Weighted clusters for a Kitaev-type model in a field on the hyperoctagon lattice, K = (1, 1), h = 0.6

Spins 1/2 with Pauli matrices σ = (X, Y, Z) sit on the infinite hyperoctagon lattice (the cubic three-coordinated net (10,3)-a). Its 3D cell has twelve sites (A1 to A12), and A11(−1,0,1) is A11 shifted by (−1,0,1) cells. Each cell's 18 bonds form two symmetry classes:
class 1, K₁ = 1: x-bonds A1–A9, A4–A5, A6–A7, A8–A11(−1,0,1); y-bonds A1–A2, A3–A8, A5–A12(0,1,0), A7–A10; z-bonds A2–A6, A3–A4, A9–A12(0,0,1), A10–A11 (making chains)
class 2, K₂ = 1: x-bonds A2–A3, A10–A12; y-bonds A4–A6(−1,0,0), A9–A11(0,−1,1); z-bonds A1–A8(0,−1,0), A5–A7(−1,1,0) (making dimers)
H = Σ K σᵞᵢσᵞⱼ − h Σ (Xᵢ + Yᵢ + Zᵢ) counts each bond once, with h = 0.6. Here γ is the bond's own axis. Bound the ground-state energy per site, e.

Bounds are rounded outwards (lower ones down, upper ones up), and the levels in the term-by-term sum down. Gaps and percentages come from the printed numbers.

Let k₁, k₂ be the means of ⟨σᵞσᵞ⟩ over each class and m that of ⟨X + Y + Z⟩ over the sites. Then e = k₁ + 0.5 k₂ − 0.6 m. A symmetry that permutes the bonds' axes permutes X, Y and Z with them, by a rotation that includes time reversal if the permutation is odd. One bond is diagonal in Bell states, with levels −1, −1, 1, 1. X + Y + Z is ±√3. Term by term, e ≥ −(3/2) × 1 − 1.0393 = −2.5393.

Any state bounds e from above. These repeat a unit along the given cell vectors, perhaps with commuting or disjoint gates on top, so that interval arithmetic can evaluate them on the infinite lattice.
optimized unit | repeated by | e ≤
twelve unentangled spins | (1,0,0) (0,1,0) (0,0,1) | −0.77 + 10⁻⁶
twelve spins with 18 commuting gates exp(−iθSᶻSᶻ), one a bond, in local axes | (1,0,0) (0,1,0) (0,0,1) | −0.9053
one 12-site cluster | (1,0,0) (0,1,0) (0,0,1) | −0.9175
one 16-site and one 8-site cluster joined by four 4-site, two 3-site and one 2-site gate | (1,1,0) (1,0,−1) (1,−1,0) | −0.9419

For Anderson's cluster bound, spread one cell's total couplings, 12 for k₁, 6 for k₂ and −7.2 for m, over the matching terms in a cluster, to make an operator W. Averaged over its symmetry copies, ⟨W⟩ = 12e in the ground state, so e ≥ λ/12 for its lowest eigenvalue λ. The weights can be tuned, and other terms added with weights that cancel over equivalent places, since neither changes that average. These are five of 32 clusters tried with tuned weights, each the best trade-off of bound and simplicity in its size range, except IV, picked as a weaker contrast:
I, a class-2 bond with three of its four neighbours: A2, A3, A1, A4, A6
II, a class-2 bond with its four neighbours and one further site: A2, A3, A1, A4, A6, A8, A1(0,1,0)
III, A1 with its three neighbours and four further sites: A1, A8(0,−1,0), A2, A9, A3, A11(0,−1,1), A6, A12(0,0,1)
IV, A1 with its three neighbours and four further sites: A1, A8(0,−1,0), A2, A9, A3, A11(0,−1,1), A8, A8(1,−1,0)
V, A1 with its three neighbours and six further sites: A1, A8(0,−1,0), A2, A9, A3(0,−1,0), A11(−1,−1,1), A3, A11(0,−1,1), A6, A12(0,0,1)

The table has certified lower bounds on e, with the number of free weights in brackets. The gap is from a row's best bound to the best trial state's energy, relative to that energy's magnitude, 0.9419.
cluster | sites | bonds by class | equal weights | tuned weights | added one- and two-site terms | added three-site terms | gap | seconds
I | 5 | 3+1 | −1.3538 | −1.3184 (6) | −1.0547 (70) | −1.0471 (202) | 11% | 2
II | 7 | 4+2 | −1.3072 | −1.2716 (10) | −1.0382 (144) | not run | 10% | 5
III | 8 | 4+3 | −1.2984 | −1.2545 (6) | −1.0196 (79) | not run | 8.2% | 6
IV | 8 | 4+3 | −1.3326 | −1.2892 (6) | −1.0493 (61) | not run | 11% | 3
V | 10 | 6+3 | −1.2666 | −1.2325 (8) | not run | not run | 31% | 4
On III, tuned weights close 12% of the gap from −1.2984 and added one- and two-site terms 66%. The 7 sites of II beat the 8 of IV by 0.0111.

Number the sites of V from 1 to 10. Each row's terms share its weight evenly.
for | terms | equal weight | mean in a ground state of that W | tuned weight
k₁ | 1–3, 1–4 | 4 | −0.445 | 6.2
k₁ | 2–5, 2–6 | 4 | −0.532 | 2.9
k₁ | 3–9, 4–10 | 4 | −0.532 | 2.9
k₂ | 1–2 | 2 | −0.445 | 3.1
k₂ | 3–7, 4–8 | 4 | −0.532 | 2.9
m | 1 | −0.72 | 0.346 | −1.1
m | 2 | −0.72 | 0.119 | −1.1
m | 3, 4 | −1.44 | 0.119 | −2.2
m | 5, 6 | −1.44 | 1.306 | −1
m | 7, 8 | −1.44 | 1.306 | −0.9
m | 9, 10 | −1.44 | 1.306 | −0.9
Equal weights let m be 0.119 on site 2 but 1.306 on the equivalent site 9. Tuning gives these two terms the weights −1.1 and −0.45, and both means become 0.953 in a mixture of the tuned W's lowest states. With these rounded weights, interval Cholesky factorization proves W ≥ −14.7945, so e ≥ −1.2329. The table's −1.2325 comes from a separate certificate, with the weights tuned to seven decimals.

The best lower bound is the table's entry for III with added one- and two-site terms, whose certificate isn't printed. So −1.0196 ≤ e ≤ −0.9419, which is 0.1719 to 0.2496 below the unentangled state's −0.77. Diagonalizing 12 sites with periods (1,0,0) (0,1,0) (0,0,1) gives an uncertified −0.9910.
uncertified mean | optimum of cluster III | best trial state | difference × coefficient in e
k₁ | −0.4203 | −0.3412 | 0.0791
k₂ | −0.4841 | −0.3365 | 0.0738
m | 0.5953 | 0.7208 | −0.0753
The last column adds up to 0.0776, which differs from cluster III's gap of 0.0777 owing to rounding.

Retuning cluster III, without added terms, at other values of h gives these bounds, beside its uncertified means:
h | e ≥ | k₁ | k₂ | m
0 | −0.8505 | −0.54 | −0.62 | −0.01
0.2 | −0.9412 | −0.54 | −0.56 | 0.58
0.4 | −1.0789 | −0.51 | −0.50 | 0.79
0.8 | −1.4624 | −0.40 | −0.35 | 1.11
1 | −1.6988 | −0.32 | −0.27 | 1.25
1.4 | −2.2408 | −0.16 | −0.11 | 1.45
Used as a trial state at another h, the original ground state has energy e + (−m)(h − 0.6), which can't be below that row's bound. Since e ≤ −0.9419, h = 1.4 gives m ≤ (−2.2408 + 0.9419)/(−0.8) ≤ 1.624 and h = 0 gives m ≥ (−0.8505 + 0.9419)/0.6 ≥ 0.152.